Temple and Lehmann bounds for a power-law potential in the s wave

In the continuum in three dimensions, H = −∇² + V(r) (ħ = 1, mass ½), with V(r) = r^(1/4). Bound the lowest level E with ℓ = 0, using N-term polynomials in r times r e^(−0.4r) or in r² times r e^(−0.06r²) as reduced radial functions. Errors are relative to the kinetic energy.

Bounds are rounded outwards (lower ones down, upper ones up), and Temple's parameter ρ is rounded down. Errors and the gap come from the printed numbers.

Temple's bound, E ≥ ⟨H⟩ − σ²/(ρ − ⟨H⟩) with σ² = ⟨H²⟩ − ⟨H⟩², follows from (H − E)(H − ρ) ≥ 0. It needs a ρ above ⟨H⟩ and no higher than the rest of this sector's spectrum. Interval arithmetic shows V ≥ 1.8583 − 0.00368475/sinh²(0.17r) − 0.75630144 sech²(0.17r). That Pöschl–Teller potential, a constant plus α²s(s − 1)/sinh²(αr) − α²b(b + 1) sech²(αr) with α = 0.17, s = 0.85 and b = 4.64, adds −α²(b − s − 2n)² to that constant for n nodes. It therefore has its second level at 1.8583 − (0.17·1.79)² ≈ 1.7657, so take ρ = 1.76. For reference, node counting gives 1.49268403 < E < 1.49268404, with a kinetic energy near 0.166. The tables give the N-term Ritz upper bound, that state's variance and Temple bound, and Lehmann's lower bound. Brackets give errors from the middle of the node count's interval.

For u = r e^(−0.4r), Hu/u = 0.8/r − 0.16 + r^(1/4). ⟨1/r⟩ = 2/5 = 0.4 and ⟨r^(1/4)⟩ ≈ 1.347756, so ⟨H⟩ ≈ 1.507756. The square is 0.64/r² − 0.256/r + 1.6/r^(3/4) + 0.0256 − 0.32r^(1/4) + √r, so ⟨H²⟩ ≈ 0.20480 − 0.10240 + 0.76672 + 0.02560 − 0.43128 + 1.85781 ≈ 2.32125 and σ² ≈ 0.04792. Temple subtracts 0.04792/0.2522 ≈ 0.1900.
With u normalized and ru added, the matrices of 1, H and H² are S ≈ [[1, 3.75], [3.75, 18.75]], H ≈ [[1.50776, 5.67526], [5.67526, 30.0873]] and G ≈ [[2.32125, 8.49204], [8.49204, 49.0214]]. From the unrounded entries, Ritz's equation is λ² − 3.36924λ + 2.80656 ≈ 0. Lehmann's bound, the best Temple bound in the span, is the root below ρ of det(G − ρH − λ(H − ρS)), here λ² − 6.70486λ + 7.73975 ≈ 0.
N | Ritz | its σ² | its Temple bound | Lehmann
1 | 1.508 (9.2%) | 0.0479 | 1.317 (106%) | 1.317 (106%)
2 | 1.508 (9.2%) | 0.0553 | 1.288 (123%) | 1.481 (7.0%)
3 | 1.4970 (2.6%) | 0.0108 | 1.455 (23%) | 1.4902 (1.5%)
4 | 1.49305 (0.22%) | 0.000327 | 1.49182 (0.52%) | 1.49225 (0.26%)
6 | 1.492727 (0.026%) | 0.000329 | 1.4914 (0.77%) | 1.49250 (0.11%)
8 | 1.4926858 (0.0011%) | 4.32×10⁻⁶ | 1.492669 (0.0091%) | 1.492670 (0.0085%)
At N = 8 (40 ms), the Ritz state's innermost 1% of probability carries 50% of σ², and its outermost 1% carries 27%. The node count's ρ = 1.789 would take Lehmann's bound to 1.492673 (0.0066%).

For u = r e^(−0.06r²), Hu/u = 0.36 + r^(1/4) − 0.0144r². ⟨r^(1/4)⟩ ≈ 1.31869294 and ⟨r²⟩ = 25/2 = 12.5, so ⟨H⟩ ≈ 1.49869294. The square is 0.1296 + 0.72r^(1/4) + √r − 0.010368r² − 0.0288r^(9/4) + 0.00020736r⁴, so ⟨H²⟩ ≈ 0.1296000 + 0.9494589 + 1.7619955 − 0.1296000 − 0.5142902 + 0.0540000 ≈ 2.2511642 and σ² ≈ 0.0050837. Temple subtracts 0.0050837/0.26131 ≈ 0.01945.
Adding r²u gives S ≈ [[1, 12.5], [12.5, 260.417]], H ≈ [[1.49869, 18.6073], [18.6073, 425.003]] and G ≈ [[2.25116, 27.7373], [27.7373, 705.045]]. From the unrounded entries, Ritz's equation is λ² − 3.361013λ + 2.790893 ≈ 0. Lehmann's is λ² − 3.533077λ + 3.038134 ≈ 0.
N | Ritz | its σ² | its Temple bound | Lehmann
1 | 1.4987 (3.6%) | 0.00508 | 1.479 (8.2%) | 1.479 (8.2%)
2 | 1.4983 (3.4%) | 0.00510 | 1.478 (8.8%) | 1.479 (8.2%)
3 | 1.49338 (0.42%) | 0.00158 | 1.4874 (3.2%) | 1.4879 (2.9%)
4 | 1.49332 (0.38%) | 0.00144 | 1.4879 (2.9%) | 1.4883 (2.6%)
6 | 1.492861 (0.11%) | 0.000686 | 1.4902 (1.5%) | 1.4904 (1.4%)
8 | 1.492760 (0.046%) | 0.000412 | 1.4912 (0.89%) | 1.4912 (0.89%)
At N = 8 (60 ms), the Ritz state's innermost 1% of probability carries 53% of σ², and its outermost 1% carries 4%.

With ρ = 1.76, the tables give at best 1.492670 ≤ E ≤ 1.4926858, a gap of 0.0095%.